Order of two Bloch levels at Γ in an orthorhombic lattice with space group P2₁2₁2

A particle in the infinite continuum has H = −∇² + V, with

V = 0.6 C₁ + 0.8 C₂ + 0.8 C₃ − 0.4 C₄
C₁ = cos z
C₂ = cos x cos y
C₃ = cos x sin z
C₄ = sin 2x sin y

The coordinates are the phases bᵢ·r of the cell's reciprocal basis, so ∇² = ∂x² + 1.5∂y² + 2∂z², with energies in units of ħ²b₁²/2m. Reciprocal vectors G = (h, j, l) have integer entries, and |G|² = h² + 1.5j² + 2l².

At Bloch vector k = (0, 0, 0), sector A is even under (x, y, z) → (−x, −y, z), and odd under (−x + π, y + π, −z). Sector B is even under (−x + π, y + π, −z), and odd under (−x, −y, z). Bound their lowest levels, E_A and E_B, and Δ = E_B − E_A.

Bounds are rounded outwards (lower ones down, upper ones up). Percentages, and bounds on Δ for this V, come from the printed numbers.

Term by term V ≥ −(0.6×1 + 0.8×1 + 0.8×1 + 0.4×1) = −2.6, and subdividing the cell proves V ≥ v = −1.81.

Sector A has symmetrized waves of kinetic energy 1, 1.5, 2, …, of which twelve are needed.

function | kinetic energy t | mean square
f₁ = cos x | 1 | 1/2
f₂ = cos y | 1.5 | 1/2
f₃ = sin z | 2 | 1/2
f₄ = sin x sin y | 2.5 | 1/4
f₅ = cos x cos z | 3 | 1/4
f₆ = cos y cos z | 3.5 | 1/4
f₇ = cos x cos y sin z | 4.5 | 1/8
f₈ = cos 2x cos y | 5.5 | 1/4
f₉ = cos 2x sin z | 6 | 1/4
f₁₀ = cos x cos 2y | 7 | 1/4
f₁₁ = sin 2x sin 2y | 10 | 1/4
f₁₂ = sin 3x sin y | 10.5 | 1/4

C₁f₁ = f₅
C₂f₁ = (1/2) f₂ + (1/2) f₈
C₃f₁ = (1/2) f₃ + (1/2) f₉
C₄f₁ = (1/2) f₄ + (1/2) f₁₂
Vf₁ = 0.4 f₂ + 0.4 f₃ − 0.2 f₄ + 0.6 f₅ + 0.4 f₈ + 0.4 f₉ − 0.2 f₁₂
C₁f₂ = f₆
C₂f₂ = (1/2) f₁ + (1/2) f₁₀
C₃f₂ = f₇
C₄f₂ = (1/2) f₁₁
Vf₂ = 0.4 f₁ + 0.6 f₆ + 0.8 f₇ + 0.4 f₁₀ − 0.2 f₁₁

So f₁ has energy θ = 1, and squared couplings (after normalization) w₂ = 0.4² = 0.16, w₃ = 0.4² = 0.16, w₄ = 0.2²/2 = 0.02, w₅ = 0.6²/2 = 0.18, w₈ = 0.4²/2 = 0.08, w₉ = 0.4²/2 = 0.08 and w₁₂ = 0.2²/2 = 0.02. Orthogonal to f₁ and f₂, H ≥ t + v ≥ 2 − 1.81 = 0.19. So E = −0.04 is a lower bound if the Schur complement of H − E on f₁ and f₂ is nonnegative. Each other function lowers that by at most the product of its couplings over t + v − E, which leaves 1/2 × [[a, b], [b, c]], with
a = 1.04 − 0.16/0.23 − 0.02/0.73 − 0.18/1.23 − 0.08/3.73 − 0.08/4.23 − 0.02/8.73 ≥ 0.127
c = 1.54 − 0.18/1.73 − 0.16/2.73 − 0.08/5.23 − 0.02/8.23 ≥ 1.359
b = 0.4
As a > 0 and ac ≥ b², E_A ≥ −0.04. From above, f₁ + u f₂ has energy (1 + 0.8 u + 1.5 u²)/(1 + u²), and u = −0.55 gives E_A ≤ 0.78.

Sector B starts at t = 1, 2.5, 3, …, of which eleven are needed.

function | t | mean square
g₁ = sin x | 1 | 1/2
g₂ = cos x sin y | 2.5 | 1/4
g₃ = sin x cos z | 3 | 1/4
g₄ = cos x sin y cos z | 4.5 | 1/8
g₅ = sin 2x cos y | 5.5 | 1/4
g₆ = sin 2x sin z | 6 | 1/4
g₇ = sin 2x cos y cos z | 7.5 | 1/8
g₈ = sin x cos 2z | 9 | 1/4
g₉ = cos 3x sin y | 10.5 | 1/4
g₁₀ = sin 2x sin 2z | 12 | 1/4
g₁₁ = cos 3x sin y cos z | 12.5 | 1/8

C₁g₁ = g₃
C₂g₁ = (1/2) g₅
C₃g₁ = (1/2) g₆
C₄g₁ = (1/2) g₂ − (1/2) g₉
Vg₁ = −0.2 g₂ + 0.6 g₃ + 0.4 g₅ + 0.4 g₆ + 0.2 g₉
C₁g₃ = (1/2) g₁ + (1/2) g₈
C₂g₃ = (1/2) g₇
C₃g₃ = (1/4) g₁₀
C₄g₃ = (1/2) g₄ − (1/2) g₁₁
Vg₃ = 0.3 g₁ − 0.2 g₄ + 0.4 g₇ + 0.3 g₈ + 0.2 g₁₀ + 0.2 g₁₁

Here θ = 1, and w₂ = 0.2²/2 = 0.02, w₃ = 0.6²/2 = 0.18, w₅ = 0.4²/2 = 0.08, w₆ = 0.4²/2 = 0.08 and w₉ = 0.2²/2 = 0.02. Keeping g₁ and g₃, with E = 0.612 below 2.5 − 1.81:
a = 0.388 − 0.02/0.078 − 0.08/3.078 − 0.08/3.578 − 0.02/8.078 ≥ 0.0807
c = 1.194 − 0.01/2.078 − 0.04/5.078 − 0.045/6.578 − 0.02/9.578 − 0.01/10.078 ≥ 1.1713
b = 0.3
As a > 0 and ac ≥ b², E_B ≥ 0.612. From above, g₁ + u g₃ has energy (1 + 0.6 u + 1.5 u²)/(1 + 0.5 u²), and u = −0.29 gives E_B ≤ 0.914.

So far −0.168 ≤ Δ ≤ 0.954, which leaves the order open. Now let P project on a sector's n functions of least kinetic energy, listed above or not. Ritz's upper bound ignores the rest. Schur's lower bound keeps the couplings to them, but lowers V to −1.81 among them. Aronszajn's lowers W = V + 1.81 ≥ 0 to WP(PWP)⁻¹PW, and also bounds the second level, which Temple's inequality needs.

sector | n | Ritz (upper) | Schur | Aronszajn | Temple | (upper − best lower)/splitting | time
A | 1 | 1.00 | −0.47 | −0.35 | no bound | 422% | 4 ms
A | 3 | 0.69 | 0.37 | 0.41 | −10.17 | 87% | 4 ms
A | 8 | 0.579 | 0.528 | 0.532 | 0.373 | 15% | 5 ms
A | 19 | 0.5465 | 0.5431 | 0.5431 | 0.5181 | 1.1% | 6 ms
A | 44 | 0.543621 | 0.543602 | 0.543602 | 0.543300 | 0.0059% | 9 ms
A | 97 | 0.54360379 | 0.54360366 | 0.54360366 | 0.54360028 | 4.1×10⁻⁵% | 21 ms
B | 1 | 1.00 | 0.53 | 0.58 | no bound | 131% | 4 ms
B | 3 | 0.902 | 0.843 | 0.846 | 0.631 | 17% | 4 ms
B | 7 | 0.884 | 0.854 | 0.855 | 0.799 | 9.1% | 4 ms
B | 17 | 0.8662 | 0.8631 | 0.8631 | 0.8484 | 0.97% | 5 ms
B | 38 | 0.863670 | 0.863645 | 0.863645 | 0.863377 | 0.0078% | 8 ms
B | 87 | 0.86364770 | 0.86364760 | 0.86364760 | 0.86364571 | 3.1×10⁻⁵% | 16 ms

Hence 0.32004381 ≤ Δ ≤ 0.32004404, and A is lower. Among all the levels at this k (uncertified), E_A is band 2 and E_B is band 3.

First-order perturbation theory gives Δ = 0, missing the splitting. Second order gives 1 − 0.16/0.5 − 0.16/1 − 0.02/1.5 − 0.18/2 − 0.08/4.5 − 0.08/5 − 0.02/9.5 ≈ 0.3808 for A, which is provably too low, by about 51% of |Δ|. For B it gives 1 − 0.02/1.5 − 0.18/2 − 0.08/4.5 − 0.08/5 − 0.02/9.5 ≈ 0.8608, which is provably too low, by about 0.89% of |Δ|.

By Hellmann–Feynman, ⟨C⟩ is a level's slope in that term's amplitude. Every term has mean 0 in f₁ and g₁. The means in the converged states are uncertified, and the last column is proved.

term | mean in state A | in state B | Δ without the term
C₁ | −0.25 | −0.28 | [0.329, 0.330]
C₂ | −0.43 | −0.05 | [0.125, 0.126]
C₃ | −0.28 | −0.04 | [0.215, 0.216]
C₄ | 0.05 | 0.08 | [0.325, 0.326]